Bounds on ground-state correlations in the spinless t–V model on a chain with four-rings, hexagons and four sites per cell at n = 1/4

Spinless fermions move on an infinite one-dimensional lattice with sites A, B, C and D in each cell. Each cell's bonds, with the far end's cell offset in brackets, are of three types:
  α: A–B, C–D
  β: A–C, B–D
  γ: B–D(1), C–A(1)
Each site has three bonds.

  H = Σ_bonds [−t T_ij + V n_i n_j],

with T_ij = c†_i c_j + h.c. and n_i = c†_i c_i. Here t = 1 and V = 6. There are n = 1/4 fermions per site, or 1 per cell, and e is the ground-state energy per site. What can be proved about ⟨n(A0) n(C0)⟩ and ⟨T(A0,B0)⟩ and about other local means, in any ground state averaged over the translations and point symmetries of H? Sites are named by position, so B1 is site B of cell 1.

Bounds and proved ranges are rounded outwards (lower ends down, upper ends up), and a tiny safety margin can shift even round values. Percentages and ratios come from the printed numbers.

The state's expectation values (moments) have the given density, and obey four more kinds of constraint. Minimizing and maximizing a mean over all symmetric moments that do so is a semidefinite program, whose dual certifies the range.

Positivity: ⟨O†O⟩ ≥ 0 for every O on one bond, and for all linear combinations of the following. Operators are taken from windows: those of radius 0 to 6, counted in bonds, around the site A0 hold 1, 4, 9, 14, 18, 22 and 26 sites. The largest supplies c_i. That of radius 4 supplies n_i; c†_i c_j; c_i c_j; ñ_i c_j. Here a pair i, j is a bond; ñ_i = n_i − ½. Adjoints are included. Positivity is also imposed for all O on the sites A0 B0 C0 D0 A1 D1. These involve 665 moments and give e ≥ −0.4626.

Energy: a ground state lies below every trial state. Uncorrelated sites, filled at random, have energy 0.5625. A Hartree–Fock state in a tripled cell (densities that differ by up to 0.45 on equivalent sites) gives e ≤ −0.3985. Matrix-product states of bond dimension 16 and 100 give e ≤ −0.4260 and −0.4261. So the moments' energy is held below −0.4261.

Stationarity: ⟨[H, O]⟩ = 0 for every number-conserving O. A search among O of low degree gave 18 independent equations with no new moments, raising the bound to −0.4622.

Stability: the state is a ground state of H − μN for some chemical potential μ, so ⟨O†[H − μN, O]⟩ ≥ 0. This is imposed for linear combinations of one-site operators from the window of radius 4. Since μ is unknown, they have to conserve N. For Hermitian O it is the sum rule ⟨[O, [H, O]]⟩ ≥ 0:
  O = n(A1) gives ⟨T(A1,B1)⟩ + ⟨T(A1,C1)⟩ + ⟨T(C0,A1)⟩ ≥ 0.

The table has the proved ranges as constraints are added, and then as some are weakened again.
constraints | ⟨n(A0) n(C0)⟩ | ⟨T(A0,B0)⟩ | seconds
single bonds and energy | 0.0000 to 0.0810 | −0.148 to 0.501 | <0.1
positivity and energy | 0.0000 to 0.0210 | 0.073 to 0.492 | 3
+ stationarity | 0.0000 to 0.0159 | 0.086 to 0.483 | 3
+ stability | 0.0000 to 0.0159 | 0.086 to 0.483 | 3
all four, with the mean-field ceiling −0.3985 | 0.0000 to 0.0240 | 0.026 to 0.494 | 3
no energy ceiling | 0.0000 to 0.2501 | −0.022 to 0.501 | 3
no energy ceiling and no stability | 0.0000 to 0.2501 | −0.501 to 0.501 | 3
For ⟨n(A0) n(C0)⟩, stationarity narrows the range by 24%. With no ceiling it is 16 times as wide. For ⟨T(A0,B0)⟩, stationarity narrows the range by 5.3%. With no ceiling it is 1.3 times as wide, and there stability cuts 48% of the range.

With all constraints, the proved ranges are these, beside uncertified values.
mean | bonds apart | proved range | best trial state | mean field
⟨T(B0,D1)⟩ | 1 | 0.041 to 0.432 | 0.141 | 0.360
⟨T(A0,B0)⟩ | 1 | 0.086 to 0.483 | 0.397 | 0.263
⟨T(A0,D0)⟩ | 2 | 0.063 to 0.455 | 0.340 | 0.167
⟨T(A0,D1)⟩ | 2 | −0.082 to 0.276 | 0.028 | 0.072
⟨n(B0) n(D1)⟩ | 1 | 0.000 to 0.023 | 0.009 | 0.004
⟨n(A0) n(C0)⟩ | 1 | 0.0000 to 0.0159 | 0.0022 | 0.0054
⟨n(A0) n(A1)⟩ | 2 | 0.001 to 0.145 | 0.063 | 0.044
⟨n(A0) n(D0)⟩ | 2 | 0.000 to 0.095 | 0.017 | 0.075

The ranges exclude none of the mean-field values. The energy itself is known to 3.7% of the 0.9886 gained over the uncorrelated sites: −0.4622 ≤ e ≤ −0.4261.